Blume–Capel model on the hexagonal diamond lattice, with J₁, J₁′, J₂, h and D

The infinite hexagonal diamond lattice has sites (1,0,−1), (0,0,0), (0,0,3), (1,0,4), repeated with periods (1,1,0), (−1,2,0) and (0,0,8), with metric R² = 8x² + 8xy + 8y² + z². Each site has a spin S = 0 or ±1, and H = Σ J SᵢSⱼ + Σ D Sᵢ² − Σ h Sᵢ, counting each pair once, with couplings labelled by symmetry class.

class | R² | example | pairs per site
1 | 9 | (1,0,−1) to (0,0,0), Δz = ±1 | 3/2
1′ | 9 | (0,0,0) to (0,0,3), Δz = ±3 | 1/2
2 | 24 | (0,0,0) to (1,1,0), Δz = 0 | 3

Bound the ground-state energy per site, E₀, for (J₁, J₁′, J₂, h, D) = (−20, 10, 5, 1, 21), (3, 3, 1, 11, 3) and (4, 2, 2, 13, 1).

With spatial averages M = ⟨S⟩, Q = ⟨S²⟩ and C = ⟨SᵢSⱼ⟩, the energy per site is E = (3/2)J₁C₁ + (1/2)J₁′C₁′ + 3J₂C₂ − hM + DQ. An inequality that holds in every state of a small cluster can be averaged over all the cluster's symmetry images. That makes it a linear constraint on these moments in any configuration, periodic or not. Below, a, b, c, … are the values on a cluster's sites, in order, and brackets give the classes of their pairs. Each step adds a constraint that the last optimum violates, and minimizes E again. The steps were picked from a wider search, with the final certificate known.

For (−20, 10, 5, 1, 21), E = −M + 21Q − 30C₁ + 5C₁′ + 15C₂. Term by term, E ≥ −51 at the moments (M, Q, C₁, C₁′, C₂) = (1, 0, 1, −1, −1).
On the site a (0,0,0), the integer N = a has ⟨N⟩ = M and ⟨N²⟩ = Q, so N(N−1) ≥ 0 gives L₁ = −M + Q ≥ 0. It was −1 at the last optimum; now linear programming gives E ≥ −50 at (0, 0, 1, −1, −1).
On (1,0,−1), (0,0,0) [in class 1], (b−a)(b−a−1) ≥ 0 gives L₂ = Q − C₁ ≥ 0. It was −1; now E ≥ −30 at (1, 1, 1, −1, −1).
On (0,0,0), (0,0,3) [in class 1′], (a+b)(a+b−1) ≥ 0 gives L₃ = −M + Q + C₁′ ≥ 0. It was −1; now E ≥ −29 at (0, 1, 1, −1, −1).
On the triangle a (1,0,−1), b (0,0,0), c (1,1,0) [ab, ac in class 1; bc in 2], (b+c−a)(b+c−a−1) ≥ 0 gives L₄ = −M + 3Q − 4C₁ + 2C₂ ≥ 0. It was −3; now E ≥ −13 at (−1, 1, 1, −1, 0).
On the sites of L₃, (a+b)(a+b+1) ≥ 0 gives L₅ = M + Q + C₁′ ≥ 0. It was −1; now E ≥ −8 at (−1, 1, 1, 0, 0).
On the sites of L₃, a + b + ab ≥ −1 in all 3² states, so L₆ = 1 + 2M + C₁′ ≥ 0. It was −1; now E ≥ −13/2 at (0, 1, 1, −1, 1/2).
On the tetrahedron a (1,0,−1), b (2,−1,0), c (0,0,0), d (1,1,0) [ab, ac, ad in 1; bc, bd, cd in 2], N = b+c+d−2a has ⟨N⟩ = M and ⟨N²⟩ = 7Q − 12C₁ + 6C₂, so N(N−1) ≥ 0 gives L₇ = −M + 7Q − 12C₁ + 6C₂ ≥ 0. It was −2; now E ≥ −3/2 at (0, 1, 1, −1, 5/6).
On the sites of L₇, 2a² − 2ab − 2ac − 2ad + bc + bd + cd ≥ −1 in all 3⁴ states, so L₈ = 1 + 2Q − 6C₁ + 3C₂ ≥ 0. It was −1/2; now E ≥ −1 at (0, 2/3, 2/3, −2/3, 5/9).
The certificate is E + 1 = 2L₃ + 3L₅ + 2L₇ + L₈, in which no term is negative. From above, a search of periodic cells suggests S = −1 where 4x + 4y + 3z ≡ 0, 1, 4, 21 mod 24; S = +1 for 9, 12, 13, 16; otherwise S = 0 (24-site cell). Per cell SᵢSⱼ sums to 16 over 36, −8 over 12 and 8 over 72 pairs, and the moments are (0, 2/3, 4/9, −2/3, 1/9), so E₀ = −1.
Relative to the ordering energy (a uniformly random configuration’s energy minus this one’s), 14 + 1 = 15, the gap went 333%, 327%, 193%, 187%, 80%, 47%, 37%, 3.3%, 0, and dropping one constraint reopens it to 10% (L₃), 7.8% (L₅), 11% (L₇) or 3.3% (L₈). The simpler choice of S = 0 everywhere has moments (0, 0, 0, 0, 0), so the certificate's nonzero term is L₈ = 1, and it lies 1 above the lower bound.

For (3, 3, 1, 11, 3), E = −11M + 3Q + (9/2)C₁ + (3/2)C₁′ + 3C₂. With L₁ to L₈, E ≥ −31/2 at (1, 1, −1, 0, −1).
On the sites of L₃, −a − b + ab ≥ −1 in all 3² states, so L₉ = 1 − 2M + C₁′ ≥ 0. It was −1; now E ≥ −14 at (1, 1, −1, 1, −1).
On the sites of L₇, N = a+b+c+d has ⟨N⟩ = 4M and ⟨N²⟩ = 4Q + 6C₁ + 6C₂, so (N−1)(N−2) ≥ 0 gives L₁₀ = 1 − 6M + 2Q + 3C₁ + 3C₂ ≥ 0. It was −9; now E ≥ −33/8 at (3/8, 5/8, −1, −1/4, 1).
On the sites of L₇, N = 2a+b+c+d has ⟨N⟩ = 5M and ⟨N²⟩ = 7Q + 12C₁ + 6C₂, so (N−1)(N−2) ≥ 0 gives L₁₁ = 2 − 15M + 7Q + 12C₁ + 6C₂ ≥ 0. It was −21/4; now E ≥ −7/2 at (1, 1, 0, 1, 1).
On the tetrahedron a (1,0,−1), b (2,−1,0), c (0,0,0), d (1,1,0), add these lines, whose means follow the arrows:
  −5(b + c + d) − 9a → −24M
  3a² + b² + c² + d² → 6Q
  4(ab + ac + ad) → 12C₁
  2(bc + bd + cd) → 6C₂
Over 3⁴ states the least sum is −6, so L₁₂ = 1 − 4M + Q + 2C₁ + C₂ ≥ 0. It was −1; now E ≥ −45/16 at (3/8, 5/8, −1/8, −1/4, 1/8).
The certificate is E + 45/16 = (7/16)L₃ + (17/16)L₉ + (1/2)L₁₀ + (1/16)L₁₁ + (9/8)L₁₂. Take S = −1 where 4x − y + 12z ≡ 0, 10 mod 24; S = 0 for 1, 4, 6, 9, 15, 19; otherwise S = +1 (32-site cell). Per cell SᵢSⱼ sums to −6 over 48, −4 over 16 and 12 over 96 pairs, which matches the optimum, so E₀ = −45/16.
Relative to the ordering energy, 2 + 45/16 = 77/16, the gap went 264%, 232%, 27%, 14%, 0, and dropping one constraint reopens it to 1.8% (L₃), 12% (L₉), 10% (L₁₀), 3.9% (L₁₁) or 14% (L₁₂). For general couplings the multipliers are (2h + 18D − 15J₁ − 2J₁′ − 18J₂)/16 on L₃, (15J₁ + 10J₁′ + 18J₂ − 2h − 18D)/16 on L₉, (4J₂ − J₁)/2 on L₁₀, (7J₁ + 2J₁′ + 2J₂ − 2h − 2D)/16 on L₁₁ and (6h + 6D − 9J₁ − 6J₁′ − 30J₂)/8 on L₁₂. Varying h alone, the proof holds for 19/2 ≤ h ≤ 23/2. Above 23/2 the structure is beaten by S = +1 where x − y + 3z ≡ 0, 1 mod 6; otherwise S = 0 (8-site cell), with moments (1/2, 1/2, 1/6, 0, 1/6).

For (4, 2, 2, 13, 1), E = −13M + Q + 6C₁ + C₁′ + 6C₂. With L₁ to L₁₂, E ≥ −6 at (0, 1, −1/2, −1, −1/2).
On the sites of L₁₂, add:
  −(a + b + c + d) → −4M
  ab + ac + ad → 3C₁
  bc + bd + cd → 3C₂
Over 3⁴ states the least sum is −2, so L₁₃ = 2 − 4M + 3C₁ + 3C₂ ≥ 0. It was −1; now E ≥ −11/2 at (1/2, 1, 0, 0, 0).
The certificate is E + 11/2 = L₉ + (3/2)L₁₀ + (1/2)L₁₃ + 2(1 − Q). Take S = −1 at (0,2,−1), (0,0,0), (0,3,3), (2,1,4); otherwise S = +1, with periods (0,0,8), (2,2,0), (−2,4,0) (16-site cell). Per cell SᵢSⱼ sums to 0 over 24, 0 over 8 and 0 over 48 pairs, which matches the optimum, so E₀ = −11/2.
Relative to the ordering energy, 2/3 + 11/2 = 37/6, the gap went 8.1%, 0, and dropping one constraint reopens it to 8.1% (L₉), 7.3% (L₁₀) or 8.1% (L₁₃). For general couplings the multipliers are J₁′/2 on L₉, (4J₂ + h − 4J₁ − J₁′)/2 on L₁₀, (3J₁ − 6J₂)/2 on L₁₂, (3J₁ + J₁′ − h)/2 on L₁₃ and (2J₂ + 2h − 5J₁ − 2J₁′ − 2D)/2 on (1 − Q). Varying h alone, the proof holds for 11 ≤ h ≤ 14. Below 11 the structure is beaten by S = −1 at (0,2,−1), (0,0,0), (1,1,3), (1,3,4); S = 0 at (2,1,−1), (0,3,0), (3,0,3), (1,0,4); otherwise S = +1, with periods (0,0,8), (2,2,0), (−2,4,0) (16-site cell), with moments (1/4, 3/4, −1/6, −1/2, −1/6).

The searches whose results were kept took 0.7 s.